Slicing a valley into transverse oscillators

A particle in two dimensions has H = −∇² + V with V = (2x² + 2)²(y − x²)² (ħ²/2m = 1). E₀ is its lowest energy. Bound E₀ from below by solving for y at fixed x, and from above by a trial state.

Bounds are rounded outwards (lower ones down, upper ones up). Gaps and percentages come from the rounded numbers as printed.

At fixed x the y oscillator has energy at least 2x² + 2. So E₀ is at least the lowest level of a particle on the line, for which now V = 2x² + 2. That confines, though the valley's floor is flat. Its ground state is even, so work on x > 0. For real W(x), integrating ‖ψ′ + Wψ‖² by parts gives H = A†A + U, with A = d/dx + W and U = V + W′ − W² (W(0) = 0 leaves no boundary term). As A†A ≥ 0, E₀ ≥ inf U, and a number lies under U if the difference can be written with no negative term.

With W = ax, U = (2 − a²)x² + a + 2, and inf U is largest near a = 1.41. For W = 4x/3,
  W′ = 4/3 and W² = 16x²/9
  U = 2x²/9 + 10/3
  U − 10/3 = 2x²/9 ≥ 0
so E₀ ≥ 10/3 > 3.33.

Upper bound, in the plane. Under ψ², let x and y − κx² be independent Gaussians with variances α and β, and means 0. The Gaussian has ⟨H⟩ = 1/(4α) + 1/(4β) + ακ²/β + β(12α² + 8α + 4) + (1 − κ)²(420α⁴ + 120α³ + 12α²), and α = 1/6, β = 1/4 and κ = 2/3 give E₀ ≤ 3/2 + 1 + 8/27 + 17/12 + 131/972 = 2113/486 < 4.35.

So 3.33 ≤ E₀ ≤ 4.35, a gap of 25% of the zero-point energy. Numerically (uncertified) E₀ ≈ 4.162. On the same scale the lower bound misses it by 20%, and the upper by 4.5%. The problem on the line has its level near 3.414, so slicing causes 90% of the best lower bound's miss.